Temple and Schur bounds for Fe₄ as a three-armed star

All 4 sites are Fe³⁺ (s = 5/2). H = Σ J Sᵢ·Sⱼ over 3 bonds (model values, cm⁻¹):
J = 44 on 1–4
J = 40 on 1–3
J = 30 on 1–2
Bound E(S), the lowest energy of total spin S, and find the ground state's spin.

Bounds are rounded outwards (lower ones down, upper ones up), and the squared elements w and the terms of Schur's sum are rounded up. Errors and differences come from the printed numbers.

With S(…) summing spins, H is H₀ = 40 S₁·S(2,3,4) plus V = −10 S₁·S₂ + 4 S₁·S₄. If S(2,4) and S(2,3,4) have spins a and b, H₀ has Kambe's levels ε = −20 b(b+1) + 20 S(S+1) − 175. Piece by piece,
  −10 S₁·S₂ ≥ −10×(5/2)×(5/2) = −62.5
  4 S₁·S₄ ≥ −4×(5/2)×(5/2 + 1) = −35
So V ≥ −62.5 − 35 = −97.5.

By Weyl, a sector's nth level is at least its nth ε − 97.5; ρ is this bound for n = 2. Its first Kambe state has ⟨H⟩ = η ≥ E, where each bond of V adds J × projection factors × the dot product of the groups it joins. V's squared elements w to other states follow from 6j symbols, and only nonzero ones are listed. Temple gives E ≥ η − Σw/(ρ − η) if η < ρ. The Schur complement gives E ≥ L if L < ρ and Σ w/(ε − 97.5 − L) ≤ η − L.

S = 5, 21 multiplets: (a, b) = (5, 15/2) at ε = −850, (4, 13/2) at −550, (5, 13/2) at −550, (3, 11/2) at −290, …
  η = −850 − 10×(1/3)×(−85/4) + 4×(1/3)×(−85/4) = −807.5, and ρ = −647.5.
  To (4, 13/2) at −550: w = (−10 − 4)²×50/21 < 466.67
  To (5, 13/2) at −550: w = (−10 + 4)²×50/63 < 28.572
  Temple: E ≥ −807.5 − 495.242/160 ≥ −810.60.
  Schur: L = −810.54 works, as 466.67/163.04 + 28.572/163.04 ≤ 2.8624 + 0.1753 = 3.0377 ≤ 3.04.

S = 4, 24 multiplets: (a, b) = (4, 13/2) at ε = −750, (5, 13/2) at −750, (3, 11/2) at −490, (4, 11/2) at −490, …
  η = −750 − 10×(4/13)×(−75/4) + 4×(4/13)×(−75/4) = −9300/13, between −715.385 and −715.384. The lowest ε is degenerate, so Weyl's E ≥ −847.5 stands.

S = 3, 24 multiplets: (a, b) = (3, 11/2) at ε = −650, (4, 11/2) at −650, (5, 11/2) at −650, (2, 9/2) at −430, …
  η = −650 − 10×(3/11)×(−65/4) + 4×(3/11)×(−65/4) = −13715/22, between −623.41 and −623.409. The lowest ε is degenerate, so Weyl's E ≥ −747.5 stands.

Diagonalization certifies −809.28332 ≤ E(5) ≤ −809.28331. Errors from that upper end, relative to η − E ≈ −807.5 + 809.28331 = 1.78331, with Schur and Ritz keeping the lowest Kambe states exactly:
  Weyl: ≥ −947.5 (7751%)
  Temple: ≥ −810.60 (74%)
  1 state: ≥ −810.54 (70%), ≤ −807.5 (100%)
  3 states: ≥ −809.2880 (0.26%), ≤ −809.263 (1.1%)
  6 states: ≥ −809.28334 (<0.01%), ≤ −809.28317 (<0.01%)
With the true second level, about −535.84, in place of ρ, Temple's formula would give −807.5 − 495.242/271.66 ≈ −809.323, an error of 2.2%.

For other spins Weyl gives E(6) ≥ −707.5 from (5, 15/2), E(2) ≥ −647.5 from (2, 9/2), E(1) ≥ −547.5 from (1, 7/2), and no less for the rest. That leaves S = 4 and 5 open. With every sector diagonalized, E(5) ≤ −809.28331 and any other spin has E ≥ −727.711, so 5 is lowest, by at least 81.57231 cm⁻¹.